Three strictly correlated electrons in a row of two model atoms

On a continuous line, the density ρ is a sum of normalized peaks, with weights 2.5 for exp(−|x|) and 0.5 for exp(−2|x − 3|). Pairs at distance d repel with w = 1/d. V is the least mean repulsion of any plan, a joint distribution of the three positions with density ρ.

Bounds on the repulsion are rounded outwards (lower ones down, upper ones up), but the terms of a sum to the nearest. Gaps come from the printed numbers.

Let N(x) be the mean number to the left of x. For falling, convex w, Seidl's plan is optimal (Colombo, De Pascale and Di Marino): draw t uniformly from (0, 1), and put the electrons where N(x) = t, t + 1 and t + 2. It keeps the count in every interval as steady as whole numbers allow. Here the electrons' territories meet at x = −0.22 and 0.91.

To bound its energy, cut t into K equal slices. Since w is convex, a pair's mean repulsion in a slice is at least w at its mean distance (Jensen), and at most the chord of w there, drawn across all distances that the positions' ranges allow (w at the least, if they are unbounded). For K = 5, with the chords from unrounded positions:
t | ranges of the positions | mean positions | repulsion ≥ | ≤
0 to 0.2 | −∞ to −1.83, −0.22 to −0.04, 0.91 to 1.39 | −2.833, −0.130, 1.134 | 0.3700 + 0.2521 + 0.7911 ≥ 1.413 | 1.835
0.2 to 0.4 | −1.83 to −1.14, −0.04 to 0.13, 1.39 to 2.15 | −1.446, 0.041, 1.749 | 0.67249 + 0.31299 + 0.58548 ≥ 1.570 | 1.689
0.4 to 0.6 | −1.14 to −0.73, 0.13 to 0.33, 2.15 to 2.82 | −0.923, 0.224, 2.519 | 0.8718 + 0.2905 + 0.4357 ≥ 1.598 | 1.686
0.6 to 0.8 | −0.73 to −0.45, 0.33 to 0.58, 2.82 to 3.25 | −0.584, 0.447, 3.027 | 0.9699 + 0.2769 + 0.3876 ≥ 1.634 | 1.714
0.8 to 1 | −0.45 to −0.22, 0.58 to 0.91, 3.25 to ∞ | −0.331, 0.734, 3.871 | 0.9390 + 0.2380 + 0.3188 ≥ 1.495 | 1.721

Averaging over the slices, with the last upper bound standing for V in gap/V:
K | V ≥ | V ≤ | gap/V | time
1 | 1.39 | no bound | – | 0.01 s
2 | 1.49 | 2.72 | 79% | <0.01 s
5 | 1.5420 | 1.7290 | 12% | 0.02 s
20 | 1.5561 | 1.5739 | 1.1% | 0.06 s
100 | 1.55784 | 1.55947 | 0.10% | 0.2 s
500 | 1.558014 | 1.558200 | 0.012% | 1 s

The dual certificate is the Kantorovich potential u, whose slope at x is the leftward force from the other electrons when one is at x. With u(−∞) = 0, uncertified and from unrounded positions:
x | ρ | N(x) | the others | u′ | u
−4 | 0.023 | 0.023 | −0.2, 1.0 | 0.11 | 0.47
−3 | 0.062 | 0.062 | −0.2, 1.0 | 0.19 | 0.61
−2 | 0.17 | 0.169 | −0.1, 1.3 | 0.36 | 0.87
−1 | 0.46 | 0.460 | 0.2, 2.4 | 0.80 | 1.42
0 | 1.3 | 1.251 | −1.6, 1.6 | 0.03 | 2.25
1 | 0.47 | 2.045 | −3.3, −0.2 | −0.77 | 1.58
2 | 0.24 | 2.365 | −1.2, 0.1 | −0.37 | 1.03
3 | 0.56 | 2.688 | −0.6, 0.4 | −0.23 | 0.75
4 | 0.091 | 2.943 | −0.3, 0.8 | −0.15 | 0.56
5 | 0.018 | 2.987 | −0.2, 0.9 | −0.10 | 0.44

Moving the peaks, with their shapes fixed (K = 200):
centres | V ≥ | V ≤
0, 1.5 | 1.86768 | 1.86838
0, 2.25 | 1.67559 | 1.67627
0, 4.5 | 1.43587 | 1.43638
0, 6 | 1.37654 | 1.37699